23 + 4 unequal charges on the sphere S² with the Coulomb repulsion 1/r

27 classical particles lie on the unit sphere in ℝ³: 23 of kind A with charge q = 1 and 4 of kind B with charge q = 6. A pair at chord distance r has the energy qq′ times 1/r. Enclose the lowest total energy E₀.

Bounds are rounded outwards (lower ones down, upper ones up). Unless stated otherwise, gaps come from the printed bounds.

With t = x·y = 1 − r²/2, two unit charges have f(t) = 1/(2 − 2t)^(1/2). The zonal polynomials of S² are P₁ = t, P₂ = (3t² − 1)/2, P₃ = (5t³ − 3t)/2, P₄ = (35t⁴ − 30t² + 3)/8, … By the addition theorem, Σ_ij z_i z_j P_k(t_ij) ≥ 0 for any weights z.

First take z = q. Then any h = Σ c_k P_k ≤ f with c₁, c₂, … ≥ 0 gives E₀ ≥ [2209c₀ − 167h(1)]/2, as Σq = 47 and Σq² = 167. That is the Delsarte–Yudin problem for M = 2209/167 ≈ 13.228 equal particles. If their low multipoles vanished, a particle's partners would have Σ t^j = M⟨t^j⟩ − 1, with the uniform average ⟨t^j⟩, that is −1, 3.4092, −1, 1.6455, −1, 0.8896, … The best h of degree m touches f at the nodes t of their Gauss or Radau rule, with weights w, and proves 83.5 Σ w f. The table uses the unrounded t and w.
m | t (w) | f(t) | lower bound
1 | −0.082 (12.23) | 0.6799 | 694.1
2 | −1 (2.98), 0.215 (9.24) | 0.5000, 0.7979 | 740.4
3 | −0.631 (5.8), 0.414 (6.42) | 0.5537, 0.9237 | 763.8
4 | −1 (1.19), −0.415 (5.73), 0.482 (5.31) | 0.5000, 0.5945, 0.9829 | 769.8
5 | −0.886 (2.08), −0.322 (5.13), 0.498 (5.01) | 0.5149, 0.6150, 0.9979 | 770.8

A single h touches f at the same t for all pairs, whatever their charges. Instead give pairs of the kinds a and b their own h_ab = c_ab + Σ G_k[a, b] P_k ≤ f. If the matrices G_k are positive semidefinite, each multipole term T_k = ½ Σ_ij q_i q_j G_k[a_i, a_j] P_k(t_ij) is nonnegative, and E is a constant plus Σ_pairs qq′(f − h_ab) + Σ T_k. A certificate of degree 4, checked in interval arithmetic, is
h_AA = 0.85229 + 0.6266 P₁ + 0.4191 P₂ + 0.2617 P₃ + 0.1169 P₄
h_AB = 0.83429 + 0.5325 P₁ + 0.2906 P₂ + 0.1263 P₃ + 0.0339 P₄
h_BB = 0.80364 + 0.4526 P₁ + 0.2015 P₂ + 0.0625 P₃ + 0.0099 P₄
The G_k pass an exact positivity test, with determinants 4.3×10⁻⁵, 2.9×10⁻⁷, 0.00040, 8.1×10⁻⁶. The constant is qq′c_ab for each pair, less ½q² Σ_k G_k[a, a] for each particle:
E₀ ≥ 253 × 0.85229 + 552 × 0.83429 + 216 × 0.80364 − 11.5 × 1.4243 − 72 × 0.7265 = 781.05624.

Semidefinite programs give the best certificates. The middle columns are the dual optimum's nearest shell with at least 0.05 partners, as t (partners), and are uncertified.
degree | A around A | A around B | B around B | lower bound | seconds
1 | 0.031 (22) | −0.082 (23) | −0.209 (3) | 695.7 | 0.08
2 | 0.368 (17.74) | 0.208 (16.03) | 0.013 (2.67) | 744.0 | 0.1
4 | 0.703 (9.13) | 0.45 (10.1) | 0.135 (1.98) | 781.1 | 0.2
6 | 0.795 (5.34) | 0.511 (10.37) | 0.098 (1.17) | 789.41 | 0.3
9 | 0.832 (3.52) | 0.575 (8.85) | −0.296 (2.68) | 792.717 | 0.5
15 | 0.83 (3.56) | 0.581 (8.57) | −0.265 (2.45) | 792.765 | 0.8
24 | 0.83 (3.55) | 0.581 (8.56) | −0.266 (2.47) | 792.767 | 1.6

The best of 800 numerical descents (point group C2v) has its nearest pairs in these ranges (up to four in a row).
pairs | t (partners) | energy of all such pairs
A around A | 0.87 to 0.78 (3.57), 0.54 to 0.34 (3.65), 0.25 to 0.21 (0.52), 0.13 (0.17) | 214.5613
A around B | 0.64 to 0.52 (8.5), 0.23 to 0.13 (5), 0.06 (1), −0.3 to −0.38 (2.5) | 446.2504
B around B | −0.3 (2), −0.37 to −0.42 (1) | 132.3352
So 792.767 ≤ E₀ ≤ 793.147. Relative to the correlation energy (the 227.9 saved over random positions), the gap is 9.8% with a single h of degree 5, and with matrices 43% at degree 1, 22% at 2, 5.3% at 4, 1.6% at 6, 0.19% at 9, 0.17% at 15 and 0.17% at 24.

From unrounded values, the last gap comes from f − h on AB pairs (23%), f − h on AA pairs (22%), T₄ (11%), T₁₀ (11%) and other terms, each no larger (33% in all). In the degree-24 certificate, the top eigenvectors of G₁, G₂, …, times the charges, weight a B 4.72, 3.61, 2.41, 1.21, 0.13, −0.74, −1.29, −1.49 times as much as an A, against the charge ratio 6.